Enclosing the natural occupation numbers of 3-chlorofuran

3-Chlorofuran, C₄H₃ClO, is the planar ring O–CH–C(Cl)–CH–CH, numbered 1 to 5 in that order, with Cl6 on C3. The ring atoms lie on a circle in the yz plane, with z pointing from its centre to O1 and numbers increasing from +z towards +y, and outside bonds are radial. It has O1–C2 = 1.34, C2–C3 = 1.38, C3–C4 = 1.43, C4–C5 = 1.37, C5–O1 = 1.34, C3–Cl6 = 1.73 and C–H = 1.09 Å. Ĥ is the Coulomb Hamiltonian of 8 π electrons (44 more are frozen) in 6 orbitals: π₁² π₂² π₃² π₄² of Hartree–Fock (RHF) in cc-pVDZ, and the 2 virtual π combinations closest to the STO-3G space. Its rounded integrals define a finite-basis problem, not the continuum one. Energies are in mEh, with totals counted from E(RHF) = −687.553 Eh. The Fock levels are π₁ −659 (60% on O1), π₂ −509 (70% on Cl6), π₃ −388 (38% on C4), π₄ −325 (37% on C2), π₅ 237 (34% on C2) and π₆ 331 (38% on C4). Percentages are uncertified weights of orbitals on atoms and, below, of vectors in excitations i → a of the RHF determinant (only the largest are listed).

ψ is the lowest of 105 ¹A′ states (in Cs), and n₁ ≥ … ≥ n₆ are the eigenvalues of its spin-summed one-electron density matrix. Given sharp floors L under its energy and β under the next level, bound them from the energies E and occupations of trial states φ: Ritz vectors in the Hartree–Fock determinant's Krylov spaces. Bounds are rounded outwards. Widths are taken from the printed bounds; other table entries, intermediate steps and diagnostics use unrounded values.

As an exception, sums of occupations come from their rounded bounds. The margin (±) from Weyl's inequality is rounded up.

The second ¹A′ level (38% π₃ → π₅), rounded down, is β = 263. A verified Cholesky factorization of Ĥ − β plus a rank-one term proves that only ψ lies below it (this step needs the whole matrix, and is not timed below). A converged Temple bound gives L ≈ −49.8621. By Eckart, the angle between φ and ψ has sin²θ ≤ (E − L)/(β − L). Half of any orbital's occupation is a probability, sin²α, and no measurement separates two states by more than their angle, so α moves by at most θ. By min–max this holds for each n_k.

Krylov 2 lies 5.4993 above L, so θ ≤ arcsin √(5.4993/312.862) ≈ 0.1330. Its n₅ = 0.0505 has α = 0.1596, so ψ's lies between 2 sin²(0.1596 − θ) and 2 sin²(0.1596 + θ), in [0.001, 0.167]. Its n₄ = 1.9573 has α = 1.4242, so ψ's lies between 2 sin²(1.4242 − θ) and 2 sin²(1.4242 + θ), in [1.847, 2]. Weyl's inequality with the trace distance gives only n₅ = 0.0505 ± 0.266, which does not even prove it positive. The last column divides by the uncertified true n₅ = 0.0751.
φ | dimension | ms to find φ | E − L | θ ≤ | true θ (uncertified) | n₄ of φ | of ψ | n₅ of φ | of ψ | width/n₅
RHF | 1 | <0.1 | 49.9 | 0.411 | 0.25 | 2 | [1.681, 2] | 0 | [0, 0.319] | 4.2
Krylov 2 | 2 | 0.6 | 5.50 | 0.133 | 0.082 | 1.9573 | [1.847, 2] | 0.0505 | [0.001, 0.167] | 2.2
Krylov 4 | 4 | 1 | 0.199 | 0.0253 | 0.016 | 1.9295 | [1.909, 1.947] | 0.0711 | [0.053, 0.091] | 0.51
Krylov 6 | 6 | 1 | 0.00769 | 0.00496 | 0.0033 | 1.9269 | [1.9231, 1.9306] | 0.0749 | [0.0712, 0.0788] | 0.10
Krylov 8 | 8 | 2 | 0.000315 | 0.00101 | 0.00071 | 1.9267 | [1.9259, 1.9275] | 0.0752 | [0.0744, 0.0760] | 0.021

With Krylov 8's θ ≤ 0.00101:
occupation | φ's natural orbital | in φ | α | in ψ
n₁ | 79% π₂ | 1.9998 | 1.5615 | [1.999788, 1.999863]
n₂ | 87% π₁ | 1.9929 | 1.5110 | [1.99262, 1.99311]
n₃ | 76% π₃ | 1.9541 | 1.4187 | [1.9534, 1.9547]
n₄ | 95% π₄ | 1.9267 | 1.3782 | [1.9259, 1.9275]
n₅ | 100% π₅ | 0.0752 | 0.1951 | [0.0744, 0.0760]
n₆ | 100% π₆ | 0.0513 | 0.1609 | [0.0507, 0.0520]

The weak occupations, from n₅ on, add up to [0.1251, 0.1280], while 8 less the others gives [0.1248, 0.1283]. Between 0.02 and 1.98, a common rule for choosing active orbitals, lie n₃ to n₆, and provably no others. Lowering L by 0.1 would widen n₅ to [0.062, 0.090], by 1 to [0.038, 0.124] and by 10 to [0.0006, 0.2643].